Stability against breakup of a negative biexciton with hole mass 12 and electron mass 1 in a plane

Five point charges move in a continuous plane, with H = Σ pᵢ²/2mᵢ + Σᵢ<ⱼ qᵢqⱼ/rᵢⱼ and ħ = 1. Particles 1 to 5 have charges +1, +1, −1, −1, −1 and masses 12, 12, 1, 1, 1. E is the bottom of the spectrum, at zero total momentum. No exclusion principle is imposed, as if identical particles were bosons or all had different internal states. Labels such as 13 name groups of particles. Is there a bound state, and by how much?

All bounds are rounded outwards (lower ones down, upper ones up). Percentages come from the printed numbers and, except the first trial function's, are rounded down.

By the HVZ theorem the continuum starts at the lowest breakup into two fragments. A trial energy proves binding only against lower bounds on those. A fragment with no attraction counts as 0, and a pair with attraction −g/r and ν = 1/mᵢ + 1/mⱼ has −2g²/ν. Triples are bounded below by a verified local energy (Barta) or by their pairs, and quadruples by a splitting into triples. Upper bounds come from Gaussians or from their own breakups. Rounded outwards:
13, 14, 15, 23, 24, 25: g = 1, ν = 13/12, energy [−1.8462, −1.8461]
123, 124, 125: [−2.2765, −2.2631], at least 22% below its pair 13
134, 135, 145, 234, 235, 245: [−2.0758, −2.0616], at least 11% below its pair 13
1234, 1235, 1245: [−5.3815, −4.3272]
1345, 2345: [−2.7756, −2.0616]

The breakups, up to symmetry, are:
fragments | their charges | energy
1234 + 5 | 0, −1 | [−5.3815, −4.3272]
134 + 25 | −1, 0 | [−3.9220, −3.9077]
123 + 45 | +1, −2 | [−2.2765, −2.2631]
1345 + 2 | −2, +1 | [−2.7756, −2.0616]
345 + 12 | −3, +2 | 0
The lowest is 1234 + 5.

A first trial function is exp(−Σ aᵢⱼrᵢⱼ²), with a₁₃ = a₁₄ = a₁₅ = a₂₃ = a₂₄ = a₂₅ = 0.36 and the rest zero. Its kinetic energy is Σaν ≈ (6 × 0.36 × 13/12) ≈ 2.34. Each ⟨1/r⟩ is √(2π/Ω), where Ω is the pair's resistance in a network of conductances aᵢⱼ: Ω₁₂ = 1.852, Ω₁₃ = Ω₁₄ = Ω₁₅ = Ω₂₃ = Ω₂₄ = Ω₂₅ = 1.852, Ω₃₄ = Ω₃₅ = Ω₄₅ = 2.778. The potential energy is 1.842 − 6 × 1.842 + 3 × 1.504 ≈ −4.70. The total, about −2.36, is 56% short of −5.3815.

Sums of such Gaussians, symmetrized and with every aᵢⱼ locally optimized as a random search adds terms, under a growing cap on their widths, give in ball arithmetic the upper bounds U. Margins are relative, and rounded down.
Gaussians | U | margin below −5.3815 | below −4.3272 (no proof) | seconds
1 | −3.83 | −28.9% | −11.5% | 0.03
4 | −4.61 | −14.4% | 6.53% | 0.2
12 | −4.81 | −10.7% | 11.1% | 1.2
35 | −4.8528 | −9.83% | 12.1% | 3.7
100 | −4.8592 | −9.71% | 12.2% | 14
300 | −4.8599 | −9.70% | 12.3% | 77

The best U is 0.53 below the fragments' own upper bound, but two upper bounds prove nothing. Binding stays unproved until 1234 + 5 can be shown to lie above −4.8599. A separate splitting of H into triples gives E ≥ −8.068, so the binding energy is at most 3.75.

In the last trial state (⟨1/r⟩ is rounded so as to raise the energy, and ⟨r⟩ is uncertified):
pairs | qᵢqⱼ | ⟨1/r⟩ | ⟨r⟩ | ⟨r⟩ of the pair alone
12 | +1 | 2.0093 | 0.631 | –
13, 14, 15, 23, 24, 25 | −1 | 2.6937 | 0.762 | 0.542
34, 35, 45 | +1 | 1.4778 | 1.10 | –